Band bottom of a centred rectangular array of quantum dots with plane group c2mm

A particle in the infinite continuum has H = −∇²/(4π²) + V. The cell is spanned by perpendicular vectors of lengths 1 and 1.5, with the extra translation (1/2, 1/2). With centres in fractional coordinates, V = −2 in discs of radius 0.08 centred at (0.15, 0.15), (0.15, 0.85), (0.35, 0.35) and (0.35, 0.65); V = −1 in discs of radius 0.11 centred at (0, 0.3) and (0, 0.7); and V = 0 elsewhere. Bound its least energy E₀.

Bounds are rounded outwards (lower ones down, upper ones up), and each term in a sum's upper bound is rounded up. Percentage widths come from the printed numbers.

The discs fill f = 8×π×0.08²/1.5 ≈ 0.107233 and 4×π×0.11²/1.5 ≈ 0.101369 of the cell. So ⟨V⟩ ≈ −0.315835, its variance is σ² ≈ 0.4305, and −2 ≤ E₀ ≤ −0.3158. Wave vectors are listed in the reciprocal basis, so exp(2πi G·r) is periodic for integers G = (h, j) with h + j even, and |G|² = h² + (4/9)j². The ground state is periodic, and every wave but the constant has kinetic energy t = |G|² ≥ 13/9. Temple's bound fails, since 13/9 − 2 doesn't exceed ⟨V⟩. Capping all those t at 13/9 lowers H to 13/9 + V minus 13/9 times the projector on the constant. So E is a lower bound if 13/9 + V − E is positive, with harmonic mean at least 13/9. At E = −0.9312 that mean is 1/(0.107233/(13/9 − 1.0688) + 0.101369/(13/9 − 0.0688) + 0.791398/(13/9 + 0.9312)) ≈ 1.44450.

The Fourier coefficients are V(G) = Σ V f F S, where F = 2J₁(x)/x at x = 2π|G| × radius, and S is the mean of exp(−2πi G·r) over the centres. Let w sum |V(G)|² over a set of equivalent G, so that by Parseval the w total σ². Off the constant, H ≥ t − 2, so by the Schur complement any E below −5/9 with Σ w/(t − 2 − E) ≤ ⟨V⟩ − E is a lower bound. Try E = −0.6034, with F and w calculated from unrounded values:

G | count | t | x | F | S | w | w/(t − 1.3966) ≤
(1, 1) | 4 | 13/9 | 0.60, 0.83 | 0.955, 0.916 | 0.345, −0.309 | 0.007079 | 0.14796
(0, 2) | 2 | 16/9 | 0.67, 0.92 | 0.945, 0.898 | −0.309, −0.809 | 0.037116 | 0.09738
(2, 0) | 2 | 4 | 1.01, 1.38 | 0.879, 0.779 | −0.309, 1 | 0.000862 | 0.00034
(1, 3) | 4 | 5 | 1.12, 1.55 | 0.850, 0.730 | −0.559, 0.809 | 0.00708 | 0.00197
(2, 2) | 4 | 52/9 | 1.21, 1.66 | 0.828, 0.692 | 0.095, −0.809 | 0.00634 | 0.00145
(0, 4) | 2 | 64/9 | 1.34, 1.84 | 0.792, 0.631 | −0.809, 0.309 | 0.02765 | 0.00484
(3, 1) | 4 | 85/9 | 1.54, 2.12 | 0.730, 0.533 | −0.559, −0.309 | 0.04343 | 0.00540
(2, 4) | 4 | 100/9 | 1.68, 2.30 | 0.688, 0.468 | 0.25, 0.309 | 0.0106 | 0.00110

The remaining 0.29034, or 67% of σ², has t ≥ 109/9 and adds at most 0.02710. The total, 0.28754, is under ⟨V⟩ − E ≥ 0.28756, so E₀ ≥ −0.6034, which beats −0.9312.

Now keep all waves below t = Λ, and write [g] for a function's matrix in them. Schur's bound subtracts ([V²] − [V]²)/(Λ − 2 − E) from [V]. Capping the kinetic energy at Λ replaces [V] by [1/(Λ + V − E)]⁻¹ − Λ + E, since a positive g is at least [1/g]⁻¹. Either way, E is a lower bound if t plus that matrix has no eigenvalue below E.

waves | Λ | Ritz (upper) | Schur | capped | width/(⟨V⟩ − E₀) | time
1 | 13/9 | −0.31 | −1.11 | −0.94 | 1150% | 3 ms
7 | 4 | −0.33 | −0.52 | −0.49 | 292% | 3 ms
23 | 100/9 | −0.352 | −0.393 | −0.389 | 68% | 4 ms
69 | 277/9 | −0.3687 | −0.3740 | −0.3738 | 9.3% | 9 ms
201 | 85 | −0.3702 | −0.3714 | −0.3714 | 2.2% | 46 ms
597 | 256 | −0.37060 | −0.37082 | −0.37082 | 0.40% | 0.6 s

So −0.37082 ≤ E₀ ≤ −0.37060. The table's percentages take ⟨V⟩ − E₀ as 0.054765. From 69 waves on, the width falls about as Λ^−1.5. The Ritz state has kinetic energy 0.058, and 15% and 12% of its weight in the two sets of discs, which fill 11% and 10%.

Second-order perturbation theory has Σw/t ≈ 0.00490 + 0.02088 + 0.00022 + 0.00142 + 0.00110 + 0.00389 + 0.00460 + 0.00095, plus at most 0.02398. Its energy, in [−0.3778, −0.3537], isn't placed on either side of E₀ by these bounds.

At other strengths:

V scaled by | ⟨V⟩ | capped, one wave | E₀ from 201 waves
−1 | 0.3158 | 0.1583 | [0.26822, 0.26889]
0.25 | −0.0790 | −0.1023 | [−0.08226, −0.08219]
1 | −0.3158 | −0.9312 | [−0.3714, −0.3702]
4 | −1.2633 | −6.7433 | [−2.300, −2.269]